Ground-state bootstrap of two coupled Kerr oscillators with two-photon driving

Bosonic modes a and b have, with no cut-off on the number of quanta,
  H = a†²a² + a†a − 0.5(a†² + a²) + b†²b² + b†b − 0.5(b†² + b²) − 0.5(a†b + b†a).
Bound its lowest eigenvalue E₀ on both sides.

Bounds, including derived ones, are rounded outwards (lower ones down, upper ones up). Widths and growth factors come from the printed numbers, and keep two significant digits.

Means are taken in a ground state, averaged over (a, b) → (−a, −b), (a, b) → (b, a) and complex conjugation, so they are real. The equations of motion are
  [a, H] = 2a†a² − a† + a − 0.5b
  [b, H] = 2b†b² − 0.5a − b† + b
Stationarity, ⟨[O, H]⟩ = 0, gives
  O = a²: 4⟨a†a³⟩ + 4⟨a²⟩ − 2⟨a†a⟩ − ⟨ab⟩ − 1 = 0
  O = ab: 2⟨a†a²b⟩ + 2⟨b†ab²⟩ − 0.5⟨a²⟩ + 2⟨ab⟩ − 2⟨b†a⟩ − 0.5⟨b²⟩ = 0
  O = b²: 4⟨b†b³⟩ − ⟨ab⟩ + 4⟨b²⟩ − 2⟨b†b⟩ − 1 = 0
No operator lowers the ground energy, so ⟨O†[H, O]⟩ ≥ 0:
  O = a: −2⟨a†²a²⟩ + ⟨a²⟩ − ⟨a†a⟩ + 0.5⟨b†a⟩ ≥ 0
  O = a†: 2⟨a†²a²⟩ − ⟨a²⟩ + 5⟨a†a⟩ − 0.5⟨b†a⟩ + 1 ≥ 0
  O = a†a: 2⟨a²⟩ + 0.5⟨b†a⟩ ≥ 0
  O = a†b: 2⟨a†²b†a²b⟩ − 2⟨a†b†²ab²⟩ + 0.5⟨a†b†a²⟩ − ⟨b†a²b⟩ + ⟨a†ab²⟩ + 4⟨a†b†ab⟩ − 0.5⟨b†²ab⟩ − 2⟨b†²b²⟩ + 0.5⟨b†a⟩ + ⟨b²⟩ ≥ 0

For a short certificate, H equals −0.306 + Σ v†Gv, where the positive pivots of G's Gaussian elimination show that it is a sum of squares:
  v = (b², a², 1), G = [1, 0, −0.3203; 0, 1, −0.3203; −0.3203, −0.3203, 0.20762], pivots ≈ 1.0, 1.0, 0.0024
    v†Gv = a†²a² + b†²b² − 0.3203(a†² + a²) − 0.3203(b†² + b²) + 0.20762
  v = (b, a, b†, a†), G = [0.95081, −0.5272, −0.1797, 0; −0.5272, 0.95081, 0, −0.1797; −0.1797, 0, 0.04919, 0.0272; 0, −0.1797, 0.0272, 0.04919], pivots ≈ 0.95, 0.66, 1.5×10⁻⁴, 1.5×10⁻⁴
    v†Gv = −0.1797(a†² + a²) + a†a − 0.5(a†b + b†a) − 0.1797(b†² + b²) + b†b + 0.09838
So E₀ ≥ −0.306.

By themselves, squares O†O with O above degree 2 add nothing, since their leading terms can't cancel. They count in the rows that impose both ⟨O†O⟩ ≥ 0 and ⟨O†[H, O]⟩ ≥ 0. The table has the least and greatest ⟨H⟩ that the constraints allow, for all O up to a degree, from exactly checked semidefinite duals. The width between them is relative to 0.169, the best upper bound's gain over the best coherent state, whose energy is about −0.125.

constraints | free moments | lower | upper | width | seconds
squares only | 15 | −0.3033 | none | — | 0.04
both, degree 2 | 21 | −0.3033 | −0.242 | 0.36 | 0.1
both, degree 3 | 44 | −0.2942932 | −0.29406 | 0.0014 | 0.3
both, degree 4 | 78 | −0.294291645 | −0.294291644 | 5.9×10⁻⁹ | 2

A trial state with 30 oscillator states a mode gives E₀ ≤ −0.294291644. With constraints left out at degree 3, each bound's distance from the opposite end of the best interval, [−0.294291645, −0.294291644], grows by the factor in brackets:

restriction | lower | upper
O above degree 2 only annihilates | −0.2974 (×2000) | −0.245 (×210)
O above degree 2 has at most one creation operator | −0.294357 (×42) | −0.245 (×210)
no O above degree 2 mixes modes | −0.29477 (×310) | −0.283 (×49)
⟨O†[H, O]⟩ ≥ 0 only to degree 2, stationarity kept | −0.2942932 (×1.0) | −0.245 (×210)
⟨O†O⟩ only to degree 2 | −0.3009 (×4200) | −0.2924 (×8.2)

With ⟨H⟩ at most the trial state's energy, the constraints bound other means, beside uncertified values.

mean of | certified at degree 3 | an optimum with squares only
a†a | [0.10891, 0.10894] | 0.12
a†²a² | [0.09269, 0.09271] | 0.10
a†² + a² | [0.60590, 0.60594] | 0.64
a†b + b†a | [0.18322, 0.18330] | 0.20
a†b† + ab | [0.34837, 0.34847] | 0.39
a†b†ab | [0.03482, 0.03484] | 0.052

The best coherent state, rounded to a = 0.5 and b = 0.5, gives E₀ ≤ −0.125. On the Fock states |0, 0⟩, |0, 2⟩, |1, 1⟩, |2, 0⟩, |2, 2⟩,
  H = [0, −0.5√2, 0, −0.5√2, 0; −0.5√2, 4, −0.5√2, 0, −0.5√2; 0, −0.5√2, 2, −0.5√2, 0; −0.5√2, 0, −0.5√2, 4, −0.5√2; 0, −0.5√2, 0, −0.5√2, 8],
and the vector (1, 0.19, 0.12, 0.19, 0.03) gives E₀ ≤ −0.269. The ratio ⟨a†²a²⟩/⟨a†a⟩² is in [7.8101, 7.8162], so the quanta are bunched. The variance of i(a† − a) is in [0.6118, 0.6120], below the vacuum's 1. The covariance of a†a and b†b is positive, in [0.02295, 0.02298].